Anticommutation bounds for Ising bonds with mixed axes in a field on a 14-site fragment of the simple cubic lattice

With Pauli matrices X, Y, Z on 14 sites, H is the sum of
3XᵢXⱼ on i–j = 1–2, 3–4, 5–6, 7–8, 9–10, 11–12, 13–14
ZᵢZⱼ on i–j = 1–3, 1–7, 2–4, 2–8, 3–9, 4–10, 5–7, 5–11, 6–8, 6–12, 7–9, 7–13, 8–10, 8–14, 11–13, 12–14
−2Zᵢ on every site
Bound its lowest eigenvalue E₀.

Bounds, including those on the stars' eigenvalues, are rounded outwards (lower ones down, upper ones up). Percentages come from the printed bounds.

The 37 terms alone give E₀ ≥ −7×3 − 16×1 − 14×2 = −65. If strings P anticommute in pairs, (Σ cP)² = Σ c². Split H into such groups, and add up their minima:
  3X₁X₂ − 2Z₁ ≥ −√13
  3X₃X₄ − 2Z₃ ≥ −√13
  3X₅X₆ − 2Z₅ ≥ −√13
  3X₇X₈ − 2Z₇ ≥ −√13
  3X₉X₁₀ − 2Z₉ ≥ −√13
  3X₁₁X₁₂ − 2Z₁₁ ≥ −√13
  3X₁₃X₁₄ − 2Z₁₃ ≥ −√13
  the 23 terms left, one by one, ≥ −30
So E₀ ≥ −7×√13 − 16×1 − 7×2 ≥ −55.239.

Halving some terms between two groups does better:
  1.5X₁X₂ − 2Z₁ ≥ −2.5
  1.5X₁X₂ − 2Z₂ ≥ −2.5
  1.5X₃X₄ − 2Z₃ ≥ −2.5
  1.5X₃X₄ − 2Z₄ ≥ −2.5
  1.5X₅X₆ − 2Z₅ ≥ −2.5
  1.5X₅X₆ − 2Z₆ ≥ −2.5
  1.5X₇X₈ − 2Z₇ ≥ −2.5
  1.5X₇X₈ − 2Z₈ ≥ −2.5
  1.5X₉X₁₀ − 2Z₉ ≥ −2.5
  1.5X₉X₁₀ − 2Z₁₀ ≥ −2.5
  1.5X₁₁X₁₂ − 2Z₁₁ ≥ −2.5
  1.5X₁₁X₁₂ − 2Z₁₂ ≥ −2.5
  1.5X₁₃X₁₄ − 2Z₁₃ ≥ −2.5
  1.5X₁₃X₁₄ − 2Z₁₄ ≥ −2.5
  the 16 terms left, one by one, ≥ −16
So E₀ ≥ −14×2.5 − 16×1 ≥ −51.000.

Or split H into stars, each with the field on a site and half of each of its bonds. Their lowest eigenvalues are at least −3.355 for {1…6,9…14} and −4.273 for {7,8}, so E₀ ≥ −48.806.

From above, take a stabilizer state with Z₃ = Z₄ = Z₇ = Z₈ = Z₁₁ = Z₁₂ = +1 and X₁X₂ = X₅X₆ = X₉X₁₀ = X₁₃X₁₄ = −1. The other 27 terms average 0, as each anticommutes with one of these (X₃X₄ with Z₃, X₇X₈ with Z₇, X₁₁X₁₂ with Z₁₁, Z₁Z₃ with X₁X₂, Z₁Z₇ with X₁X₂, Z₂Z₄ with X₁X₂, Z₂Z₈ with X₁X₂, Z₃Z₉ with X₉X₁₀, …). So E₀ ≤ −4×3 − 6×2 = −24.

A Lanczos vector on 16,384 states certifies E₀ ≤ −30.65718. Relative to that upper bound, the groups are 66% off, the stars 59% and the stabilizer state 22%. A moment bound minimizes ⟨H⟩ requiring only ⟨O†O⟩ ≥ 0, for O in the span of 1 and:
  the 42 single Paulis (26 moments after symmetry): E₀ ≥ −41.940, 37% off
  the 37 terms, knowing only which anticommute (Lovász): E₀ ≥ −48.755, 59% off
  the terms, with their true products (80 moments): E₀ ≥ −32.357, 5.5% off
  + all strings on a site or bond (184 moments, 0.2 s): E₀ ≥ −30.706, 0.16% off
  + products of touching terms (319 moments, 0.5 s): E₀ ≥ −30.6603, 0.010% off
  + products of any two terms (2042 moments, 140 s): E₀ ≥ −30.6572, <0.001% off

Uncertified means of each type of term:
term | Lovász | last relaxation | a ground state
XX | −0.431 | −0.732 | −0.732
ZZ | −0.902 | −0.194 | −0.194
Z | 0.902 | 0.436 | 0.436